Is there a complete gap above band 1 of a body-centred tetragonal lattice with space group I4/mmm?

An atom in the infinite continuum has H = −∇² + V with

V = 1.5 (cos x cos z + cos y cos z).

The coordinates are the phases bᵢ·r of the conventional cell's reciprocal basis, so ∇² = ∂x² + ∂y² + 0.75∂z², with energies in units of ħ²b₁²/2m. Reciprocal vectors G = (h, j, l) have integer entries with h + j + l even, and |G|² = h² + j² + 0.75l². Bound Δ = min E₂(k) − max E₁(k), over the whole Brillouin zone of the primitive cell.

Bounds are rounded outwards (lower ones down, upper ones up), and squared distances are rounded up. Percentages and bounds on Δ come from the printed numbers, unless marked “before rounding” or “by slope”.

Term by term, V ≥ v = −(1.5×2) = −3. Treated as separate oscillators (uncertified), the wells give Δ ≈ 1.7.

well at (in units of π) | per primitive cell | V | curvatures κ | quanta √(2κ) | lowest level
(0, 0, 1) | 1 | −3.00 | 1.50, 1.50, 2.25 | 1.73, 1.73, 2.12 | −0.21

Symmetry and time reversal leave 1/16 of the zone, a polyhedron with corners Γ = (0, 0, 0), (1/2, 1/2, 0), (1/2, 1/2, 1/2), (0, 0, 1), (7/8, 0, 0), (1/8, 0, 1), (7/8, 1/8, 0) and (1/8, 1/8, 1), where |k|² ≤ 25/32. Plane waves up to a cutoff give upper bounds. On the rest H(k) ≥ d(G) = (|G| − |k|max)² − 3. If every d exceeds 1, subtracting Σ V|G⟩⟨G|V/(d − 1) over them (Schur) gives a lower matrix, whose levels below 1 are lower bounds at every k. Where a coarse search puts the edges, the two matrices give:

G² up to | waves | least d | E₁ at (0, 0, 1) | E₂ at (1/2, 1/2, 0)
5 | 27 | (√5.75 − 0.884)² − 3 ≈ −0.7 | ≤ −0.445, no lower bound | ≤ 0.398, no lower bound
8 | 63 | (√9.75 − 0.884)² − 3 ≈ 2.0 | [−0.543, −0.525] | [0.257, 0.279]
14 | 145 | (√15.75 − 0.884)² − 3 ≈ 6.5 | [−0.53077, −0.53009] | [0.273713, 0.273782]

With 145 waves, the symmetry points and corners show that Δ ≤ 0.274 + 0.531 = 0.805:

k | levels for V = 0 | E₁ | E₂
Γ | 0, 7/4 (×8) | [−0.687, −0.686] | [0.915, 0.916]
(1/2, 0, 1/2) | 7/16 (×2) | [−0.587, −0.586] | [0.358, 0.359]
(1/2, 1/2, 0) | 1/2 (×2) | [−0.563, −0.562] | [0.273, 0.274]
(1/2, 1/2, 1/2) | 11/16 (×4) | [−0.561, −0.560] | [0.436, 0.437]
(0, 0, 1) | 3/4 (×2) | [−0.531, −0.530] | [0.559, 0.561]
(7/8, 0, 0) | 0.77 (×3) | [−0.534, −0.532] | [0.549, 0.551]
(7/8, 1/8, 0) | 25/32 (×4) | [−0.536, −0.535] | [0.510, 0.511]

In between, use that H(k) − |k|² is affine in k. Cut the domain into five cells and freeze the lowest state of each centre. Its energy is at least E₁ and convex in k, so the corners prove E₁ ≤ −0.199:

corners | top Ritz value there
Γ, (0, 0, 1), (1/8, 0, 1), (1/8, 1/8, 1) | −0.270, −0.457, −0.457, −0.449
Γ, (1/2, 1/2, 0), (1/2, 1/2, 1/2), (7/8, 1/8, 0) | −0.386, −0.492, −0.390, −0.323
Γ, (1/2, 1/2, 1/2), (1/8, 0, 1), (1/8, 1/8, 1) | −0.347, −0.349, −0.384, −0.403
Γ, (1/2, 1/2, 1/2), (7/8, 0, 0), (1/8, 0, 1) | −0.437, −0.375, −0.199, −0.213
Γ, (1/2, 1/2, 1/2), (7/8, 0, 0), (7/8, 1/8, 0) | −0.334, −0.341, −0.385, −0.402

For E₂, cut the domain afresh, and in each cell add to the lower matrix a large multiple of the projector on the centre's lowest state. That has rank one, so the least eigenvalue μ is still at most E₂. For any point c, μ − |k − c|² is concave in k, so its least value at the corners bounds the whole cell. With rounded entries this gives E₂ ≥ −0.019:

corners | μ there | c | squared distance to c | least difference
Γ, (0, 0, 1), (1/8, 0, 1), (1/8, 1/8, 1) | 0.787, 0.494, 0.502, 0.506 | (0.04, 0.04, 0.7) | 0.371, 0.071, 0.077, 0.082 | 0.416
Γ, (1/2, 1/2, 0), (1/2, 1/2, 1/2), (7/8, 1/8, 0) | 0.656, 0.228, 0.361, 0.385 | (0.55, 0.38, 0.07) | 0.451, 0.021, 0.156, 0.175 | 0.205
Γ, (1/2, 1/2, 1/2), (1/8, 0, 1), (1/8, 1/8, 1) | 0.770, 0.279, 0.448, 0.473 | (0.36, 0.32, 0.66) | 0.559, 0.072, 0.245, 0.180 | 0.203
Γ, (1/2, 1/2, 1/2), (7/8, 0, 0), (1/8, 0, 1) | 0.752, 0.284, 0.287, 0.340 | (0.52, 0, 0.48) | 0.444, 0.251, 0.299, 0.359 | −0.019
Γ, (1/2, 1/2, 1/2), (7/8, 0, 0), (7/8, 1/8, 0) | 0.612, 0.327, 0.422, 0.421 | (0.55, 0.24, 0.24) | 0.404, 0.121, 0.207, 0.163 | 0.206

Conversely, E₁ ≥ −0.53077 at (0, 0, 1) and E₂ ≤ 0.273782 at (1/2, 1/2, 0), so Δ ≤ 0.804552. The slack is the distance to that, as a share of its size. Now bisect the worst cell repeatedly, each half keeping its parent's bound if that is better. Here the corner values and distances aren't rounded. For comparison, the last column uses only that √(E + 3) has slope at most 1 in k, with at least as many cells.

cells | max E₁ ≤ | min E₂ ≥ | Δ ≥ | slack | time | Δ ≥, by slope
5 + 5 | −0.199 | −0.015 | 0.184 | 77% | 0.1 s | −3.383
8 + 8 | −0.310 | 0.196 | 0.506 | 37% | 0.2 s | −3.005
40 + 40 | −0.426 | 0.254 | 0.680 | 15% | 1.3 s | −1.354
200 + 200 | −0.516 | 0.273 | 0.789 | 1.9% | 5.1 s | −0.326
800 + 200 | −0.53008 | 0.27371 | 0.80379 | 0.095% | 9.6 s | 0.198

So 0.80379 ≤ Δ ≤ 0.804552, and the gap is complete. Before rounding, the cutoff's uncertainty in the two levels behind the upper bound makes up nearly all of this interval. Discarding the cells whose bounds rule them out puts the minimum within 0.028 of (1/2, 1/2, 0), up to symmetry. The oscillator estimate is about 2.1 times the gap.

The same proof at other depths gives:

V scaled by | max E₁ | min E₂ | Δ
0.25 | [0.562, 0.573] | [0.481, 0.488] | [−0.092, −0.074]
0.5 | [0.243, 0.252] | [0.446, 0.448] | [0.194, 0.205]
0.75 | [−0.126, −0.115] | [0.375, 0.378] | [0.490, 0.504]
1 | [−0.53077, −0.53008] | [0.27371, 0.273782] | [0.80379, 0.804552]

The gap opens between 0.25 and 0.5 times this depth.